A particle in a convex octagon

The vertices are A(3, 0), B(6, 0), C(7, 1), D(6, 4), E(3, 5), F(1, 4), G(0, 3) and H(0, 1). Bound the lowest eigenvalue λ of the continuum −∇² with hard walls.

Bounds are rounded outwards (lower ones down, upper ones up), and mean energies are rounded up. Gaps and errors come from the printed bounds.

Each side has a linear function d that vanishes on it, and a point's distance from it is d/|∇d|.

side | function | length | value at (7/2, 5/2) | length/distance
AB | d₁ = y | 3 | 5/2 | 6/5
BC | d₂ = y + 6 − x | √2 | 5 | 2/5
CD | d₃ = 22 − 3x − y | √10 | 9 | 10/9
DE | d₄ = 18 − x − 3y | √10 | 7 | 10/7
EF | d₅ = x + 7 − 2y | √5 | 11/2 | 10/11
FG | d₆ = x + 3 − y | √2 | 4 | 1/2
GH | d₇ = x | 2 | 7/2 | 4/7
HA | d₈ = x + 3y − 3 | √10 | 8 | 5/4

The area is S = 26.5, the perimeter P = 19.551, and the last column adds up to Q = 7.3702. As d₄ + d₈ = 15, the inradius is R ≤ 15/(√10 + √10) ≤ 2.372. With j = 2.4048255… the first zero of J₀, the classical inequalities for convex regions give:

name | inequality | bound
Hersch | λ ≥ (π/2R)² | 0.4385
Makai | λ ≥ (πP/4S)² | 0.3357
Faber–Krahn | λ ≥ πj²/S | 0.6856
Pólya–Szegő | λ ≤ j²Q/2S | 0.8043
Pólya | λ ≤ (πP/2S)² | 1.344

Next, |∇ψ|² = (1/5)(∂xψ + 2∂yψ)² + (1/5)(2∂xψ − ∂yψ)². The longest chords in these directions are (15/7)×(1, 2) (between E and (6/7, 5/7)) and 3×(2, −1) (between G and B). On a chord t×v, the squared derivative along v costs at least π²/t², so λ ≥ π²(49/1125 + 1/45) ≥ 0.6492.

Barta's bound is the infimum of −∇²φ/φ for a positive φ. With φ = d₁^0.3 d₂^0.7 d₃^0.6 d₄^0.6 d₅^0.5 d₆^0.4 d₇^0.6 d₈^0.7 that ratio is

0.21/d₁² + 0.42/d₂² + 2.4/d₃² + 2.4/d₄² + 1.25/d₅² + 0.48/d₆² + 0.24/d₇² + 2.1/d₈² − 0.42/(d₁d₂) + 0.36/(d₁d₃) + 1.08/(d₁d₄) + 0.6/(d₁d₅) + 0.24/(d₁d₆) − 1.26/(d₁d₈) − 1.68/(d₂d₃) + 1.68/(d₂d₄) + 2.1/(d₂d₅) + 1.12/(d₂d₆) + 0.84/(d₂d₇) − 1.96/(d₂d₈) − 4.32/(d₃d₄) + 0.6/(d₃d₅) + 0.96/(d₃d₆) + 2.16/(d₃d₇) + 5.04/(d₃d₈) − 3/(d₄d₅) − 0.96/(d₄d₆) + 0.72/(d₄d₇) + 8.4/(d₄d₈) − 1.2/(d₅d₆) − 0.6/(d₅d₇) + 3.5/(d₅d₈) − 0.48/(d₆d₇) + 1.12/(d₆d₈) − 0.84/(d₇d₈).

Exact Bernstein coefficients on 17 triangles show it to be at least 0.582. At (3.4, 2.5), where d = (2.5, 5.1, 9.3, 7.1, 5.4, 3.9, 3.4, 7.9), it is 0.5838. This bound is below Faber–Krahn's.

Crouzeix–Raviart elements prove λ₂ ≥ 1.54, so Temple's bound is mean − variance/(1.54 − mean). The trial states are d₁d₂d₃d₄d₅d₆d₇d₈ times a polynomial. The mean energy and variance below belong to the polynomial that is best for Temple, and Rayleigh's upper bound has its own.

degree | terms | mean | variance | Temple | Rayleigh | gap/Rayleigh | time
0 | 1 | 0.8574 | 0.5107 | 0.1092 | 0.8574 | 87% | 8 ms
1 | 3 | 0.8749 | 0.488 | 0.1411 | 0.8439 | 83% | 9 ms
2 | 6 | 0.8486 | 0.415185 | 0.2481 | 0.7844 | 68% | 10 ms
4 | 15 | 0.8581 | 0.32477 | 0.3818 | 0.7640 | 50% | 20 ms
6 | 28 | 0.8730 | 0.2692 | 0.4694 | 0.7571 | 38% | 30 ms
8 | 45 | 0.8842 | 0.2329 | 0.5290 | 0.7545 | 30% | 50 ms

Lehmann–Goerisch with 1071 quintic finite-element functions gives 0.7521774 ≤ λ ≤ 0.7521792. Measured from the latter, Temple's error at degree 8 is about 96 times Rayleigh's. At F, with 161.6°, ψ grows as r^1.11, but these polynomials as r².